²²Na in the d5/2–s1/2–d3/2 shell model with a surface delta force, spin 0

²²Na is modelled as three protons and three neutrons outside an inert ¹⁶O core, in the finite basis of the orbits 0d5/2, 1s1/2 and 0d3/2 at ε = 0, 0.9 and 5.1 MeV. They interact only through the surface delta force −4πA δ(Ω₁₂), with all radial integrals set to 1 and A = 1.2 MeV for pairs of isospin 0 and 1 MeV for isospin 1. Bound E, the lowest of the 287 levels with spin I = 0.

Bounds are rounded outwards (lower ones down, upper ones up). Gaps come from the printed numbers, and each set of other percentages is rounded to sum to 100%, counting any unlisted rest.

Diagonal elements of the interaction V, in MeV:
d5/2–d5/2, J = 0…5: −3.00, −1.95, −0.69, −1.10, −0.29, −1.71
d5/2–s1/2, J = 2, 3: −0.96, −2.40 (T = 0) and −1.20, 0 (T = 1)
d5/2–d3/2, J = 1…4: −4.32, −1.71, −0.89, −1.71 (T = 0) and 0, −0.34, 0, −1.14 (T = 1)
s1/2–s1/2, J = 0, 1: −1.00, −1.20
s1/2–d3/2, J = 1, 2: −2.40, −1.44 (T = 0) and 0, −0.80 (T = 1)
d3/2–d3/2, J = 0…3: −2.00, −1.44, −0.40, −1.44
Between J = 0 pairs in d5/2, s1/2, d3/2, V ≈ [−3.00, −1.73, −2.45; −1.73, −1.00, −1.41; −2.45, −1.41, −2.00].

Average over all determinants of protons (d5/2)³, neutrons (d5/2)³. Pair counts times means of the unrounded V, isospin 0 then 1, are 5.25·(−1.543) + 9.75·(−0.600) for d5/2–d5/2. With Σε = 0, this centroid, taken without regard to spin, is −13.95.

H is the sum over 15 pairs of V + (ε₁ + ε₂)/5, whose lowest eigenvalues, with their (J, T), are at least −6.502 (1, 0), −5.389 (0, 1), −3.867 (3, 0) and −3.271 (2, 0). So E ≥ 15·(−6.502) ≥ −97.53. By Yang's bound one pair state holds at most 6·20/(2·24) = 5/2 pairs, so filling the multiplets gives E ≥ (15/2)·(−6.502) + (15/2)·(−5.389) ≥ −89.19.

Minimizing ⟨H⟩ over two-body density matrices that obey necessary conditions gives a lower bound. Coupled to good angular momentum, the matrix has 63 entries, with ⟨I²⟩ = 0. D, Q and G require ⟨O†O⟩ ≥ 0 for O = aa, a†a† and a†a, and T1 and T2 require ⟨O†O + OO†⟩ ≥ 0 for a†a†a† and a†a†a, in blocks labelled by the rank and isospin of O. Where a row's optimum clearly violates a block not yet imposed, one is named.
conditions | blocks, largest size | E ≥ | gap | violated eigenvalue | time
D | 10, 5 | −76.38 | 311% | G(0, 1): −1.3 | 30 ms
DQ | 20, 5 | −76.38 | 311% | G(0, 1): −1.3 | 40 ms
DG | 22, 8 | −39.35 | 67% | T2(5/2, 1/2): −0.11 | 90 ms
DQG | 32, 8 | −39.35 | 67% | T2(5/2, 1/2): −0.11 | 0.1 s
+T1 | 45, 22 | −39.35 | 67% | T2(5/2, 1/2): −0.11 | 0.3 s
+T2 | 60, 66 | −34.59 | 36% | – | 1 s
From above, diagonalization (6,116 states, 0.3 s) gives −29.14. So −34.59 ≤ E ≤ −29.14 MeV, with the lower bound from the +T2 row, whose own certificate isn't printed. Gaps to that upper bound are shares of 15.19 MeV, the trial state's gain below the centroid.

In the trial state, the DQG certificate's squares make up its gap of 10.21 MeV (G 87%, D 13%). Of its 12 G blocks, these matter most. Listed, from unrounded values, are the lowest eigenvalue at the DQ optimum, the MeV lost if the block is dropped, its squares' value in the trial state, and the main transitions in its leading square (where that is well determined).
block | eigenvalue | loss | value | transitions
(0, 1) | −1.32 | 5.5 | 1.64 | 51% d5/2→d5/2, 38% d3/2→d3/2, 11% s1/2→s1/2
(1, 0) | −0.34 | 3.8 | 0.20 | –
(1, 1) | −0.27 | 1.7 | 2.07 | 41% d3/2→d5/2, 23% d5/2→d5/2, 14% d5/2→d3/2
(2, 1) | −0.84 | 1.0 | 1.48 | 35% d3/2→s1/2, 23% d3/2→d5/2, 18% s1/2→d5/2
(3, 0) | −0.51 | 0.87 | 0.84 | 46% d3/2→d5/2, 23% d3/2→d3/2, 12% d5/2→d5/2
(3, 1) | −0.08 | 0.66 | 2.15 | 33% d5/2→s1/2, 25% d5/2→d5/2, 24% s1/2→d5/2
(2, 0) | −0.84 | 0.65 | 0.55 | 60% d3/2→s1/2, 17% s1/2→d3/2, 10% d3/2→d5/2

The orbits' occupations (uncertified), and the number of pairs in the fullest J = 0 isotriplet:
optimum | d5/2 | s1/2 | d3/2 | pairs
DQ | 3.48 | 1.32 | 1.20 | <0.001
DQG | 3.52 | 1.39 | 1.09 | 1.58
+T1 | 3.52 | 1.39 | 1.09 | 1.58
+T2 | 3.75 | 1.39 | 0.86 | 1.52
diagonalization | 4.16 | 1.26 | 0.58 | 1.78

The lowest level of each of these spins, with the same H, has these two lower bounds and upper bound:
I | DQG | +T2 | E ≤
0 | −39.35 | −34.59 | −29.14
1 | −39.22 | −34.57 | −28.89
2 | −38.79 | −34.01 | −27.60
3 | −38.07 | −33.12 | −27.63
4 | −36.99 | −31.87 | −26.56
5 | −35.36 | −30.18 | −25.75
6 | −33.25 | −27.90 | −23.79
These figures can't order I = 1, 2, 3, 4 or 5 against I = 0. Above the I = 0 level, I = 6 lies at 1.24 to 10.80 MeV.